A moment hierarchy for spins 3/2 on a polyhedron of 6 triangles, 6 pentagons and 8 hexagons

All 30 sites have spin s = 3/2. H = Σ J Sᵢ·Sⱼ over 48 bonds:
J = 1 on the path 1–2–…–30, 1–13, 1–14, 2–4, 3–11, 4–19, 5–21, 6–10, 7–22, 8–26, 9–15, 10–12, 14–18, 16–26, 17–29, 20–29, 22–24, 23–30, 25–27, 28–30
It has 1.2×10¹⁸ states and 12 site symmetries. Enclose its ground-state energy E₀.

Bounds are rounded outwards (lower ones down, upper ones up). Gaps and percentages come from the printed bounds.

Luttinger–Tisza. As a matrix, J + diag(μ) ⪰ 0 for μ = 2.01 on {1,2,3,11,12,13,23,24,25,27,28,30}, 2.64 on {4,10,14,22,26,29} and 2.45 on {5…9,15…21}. Then H + ½Σ μSᵢ² is a sum of squares, and E₀ ≥ −½Σ μ s(s+1) = −½(12×2.01×3.75 + 6×2.64×3.75 + 12×2.45×3.75) ≥ −130.050. With s² instead, unentangled states have ⟨H⟩ ≥ −78.030.

Or split H into solvable pieces and their symmetry images, and add up the minima. S(A) sums the spins on the sites A:
  0.5 S₅·S(4,6,21) ≥ −0.5×(3/2)×(9/2 + 1) = −4.125 [12 images]
  0.5 S(1,13,14)² ≥ 0.5×(1/2)×(3/2) = 0.375; likewise S(2,3,4)², S(10,11,12)², S(22,23,24)², S(25,26,27)² and S(28,29,30)²
  0.5 S₄·S(5,19) ≥ −0.5×(3/2)×(3 + 1) = −3; likewise S₁₀·S(6,9), S₁₄·S(15,18), S₂₂·S(7,21), S₂₆·S(8,16) and S₂₉·S(17,20)
  S₁·S₂ ≥ −(3/2)×(3/2 + 1) = −3.75; likewise S₃·S₁₁, S₁₂·S₁₃, S₂₃·S₃₀, S₂₄·S₂₅ and S₂₇·S₂₈
Pairs in several pieces get their full J: 2×0.5 = 1 on 4–5, 5–6, 5–21 (and pairs equivalent by symmetry). Subtract the squares' s(s+1) terms, 9×3.75 = 33.75. So E₀ ≥ −12×4.125 + 6×0.375 − 6×3 − 6×3.75 − 33.75 = −121.5. Luttinger–Tisza's optimum would make 0.5 S₅·S(4,6,21) ≈ −4.59, below its minimum.

Matrix-product states of spin 0 keeping 10, 30, 100 and 300 multiplets (83 s) certify E₀ ≤ −90.281, −94.083, −95.027 and −95.192. From below, minimize ⟨H⟩ over moments that obey ⟨O†O⟩ ≥ 0 for O in a growing span of operators, and two commutator conditions that any ground state meets. Quadratics are Sᵢ·Sⱼ, Sᵢ×Sⱼ and the symmetric traceless tensors SᵢᵃSⱼᵇ (also with i = j). Gaps are relative to the best trial energy, −95.192:
  the identity and the 30 spins, which is Luttinger–Tisza with the best μ (45 moments, <0.1 s): E₀ ≥ −129.735, gap 36%
  + quadratics on the 48 bonds (516 moments, 0.4 s): E₀ ≥ −100.915, gap 6.0%
  + quadratics on 138 pairs within distance 2 (2475 moments, 13 s): E₀ ≥ −100.015, gap 5.1%
  + ⟨[H, Sᵢ·Sⱼ×Sₖ]⟩ = 0 on connected sites (2475 moments, 12 s): E₀ ≥ −100.014, gap 5.1%
  + ⟨[O†, [H, O]]⟩ ≥ 0 on bonds (2475 moments, 15 s): E₀ ≥ −100.007, gap 5.1%
So −3.3336 ≤ E₀/30 ≤ −3.1730. Entanglement gains at least −78.03 + 95.192 = 17.162, and the enclosure's width, 4.815, is 28% of that.

The quadratics gain 29.72 in reaching −100.015. That bound falls to −102.559 (9% of the gain lost) without Sᵢ·Sⱼ, falls to −121.784 (73% of the gain lost) without Sᵢ×Sⱼ and barely changes without the tensors.

Uncertified mean ⟨Sᵢ·Sⱼ⟩ in the last relaxation (trial state in brackets), for 96 of the 435 pairs:
  distance 1: −3.02 (−2.99) on 6 pairs like 1–2, −1.63 (−1.52) on 6 pairs like 1–13, −1.38 (−1.26) on 12 pairs like 1–14, −2.35 (−2.24) on 12 pairs like 4–5, −2.58 (−2.61) on 6 pairs like 5–6, −1.98 (−1.75) on 6 pairs like 5–21
  distance 2: 1.17 (1.11) on 12 pairs like 1–3
  distance 3: −0.54 (−0.46) on 12 pairs like 1–5
  distance 4: 0.49 (0.45) on 12 pairs like 1–6
  distance 5: −0.75 (−0.74) on 12 pairs like 1–7
The pieces' gap of 28% arises as the trial state's unrounded correlations give 0.5 S₅·S(4,6,21) ≈ −3.30 against −4.125, 0.5 S(1,13,14)² ≈ 1.6 against 0.375, 0.5 S₄·S(5,19) ≈ −2.24 against −3 and S₁·S₂ ≈ −2.99 against −3.75.

With ⟨H⟩ at most the trial energy, quadratics and commutators certify that in any ground state ⟨Sᵢ·Sⱼ⟩, averaged over the 12 pairs like 1–14, is in [−2.33, −0.31], out of [−3.75, 2.25]. Likewise S(S+1) ≤ 63.6, so the total spin is at most 7.